Saturation field of competing exchange on a 1/4-depleted triangular lattice, J = (−1, 0.6, 0.6)

Spins 1/2 sit on an infinite triangular lattice with 1/4 of its sites removed. Its 2D cell has three sites (A1, A2, B), and B(1,0) is B shifted by (1,0) cells. Each cell's six bonds form three symmetry classes:
class 1, J₁ = −1: A1–B, A1–B(1,0), A2–B, A2–B(1,0) (making one-dimensional strands)
class 2, J₂ = 0.6: A1–A2(0,−1) (making dimers)
class 3, J₃ = 0.6: A1–A2 (making dimers)
H = Σ J Sᵢ·Sⱼ − h Σ Sᶻᵢ counts each bond once, with ħ = 1. Bound h*, the least h at which the fully polarized state is a ground state.

Bounds are rounded outwards (lower ones down, upper ones up). Gaps come from the printed bounds.

Let p₁, p₂, p₃ average the singlet projector Π = 1/4 − S·S by class, and n average ν = 1/2 − Sᶻ. A cell's energy exceeds the polarized state's by 4p₁ − 0.6 p₂ − 0.6 p₃ + 3hn. Since 0 ≤ Πᵢⱼ ≤ νᵢ + νⱼ, and the antiferromagnetic couplings sum to 1.2 at A1 and 0 at B, h* ≤ 1.2.

Give a magnon, or one flipped spin, the amplitudes u = 6, 6, 5 on A1, A2, B, changing sign with each step along the second axis. A bond's Π is then (Δu)²/2, and by class Σ(Δu)² is 4 × 1² = 4, 144 and 0. So h* ≥ (−4 + 0.6 × 144)/(2 × 97) = 206/485 > 0.424.

A search for compact bound states of two, three or four magnons found none that beats one magnon.

Spread the coefficients of 4p₁ − 0.6 p₂ − 0.6 p₃ + 3hn over a cluster to make an operator W, perhaps with added terms whose weights cancel over equivalent places. If W ≥ 0, then summing its symmetry copies shows that no state lies below the polarized one, so h* ≤ h. Here is one of 12 clusters tried with tuned weights, the best trade-off of bound and simplicity in its size range:
I, a triangle with two of its five neighbours: A1, A2, B, A1(0,1), A2(0,−1)
The table has the best h at which a search by Newton's method certified each, to 0.001, with the number of free weights in brackets.
cluster | sites | equal weights | tuned weights | added pair terms | added three-site terms | gap relative to 0.424 | seconds
I | 5 | 0.466 | 0.425 (1) | none free | none free | 0.24% | 0.4

At h = 0.43, number the sites of I from 1 to 5 and share out these weights evenly:
Π, class 1, total 4: 4 over 1–3, 2–3
Π, class 2, total −0.6: −0.6 over 1–5, 2–4
Π, class 3, total −0.6: −0.6 over 1–2
ν, A sites, total 0.86: 0.26 over 1, 2; 0.6 over 4, 5
ν, B sites, total 0.43: 0.43 over 3
With 1 to 5 flipped spins, W's lowest levels are 0.0029, 0.050, 0.27, 0.76, 1.3. Interval Cholesky factorization proves W ≥ 0.0029 outside the polarized state, where it vanishes, so h* ≤ 0.43. The table's 0.425 comes from a separate certificate at that h, with the weights tuned to seven decimals.

The best upper bound is the table's entry for I with tuned weights, whose certificate isn't printed. So 0.424 ≤ h* ≤ 0.425. The two sides are only 0.001 apart.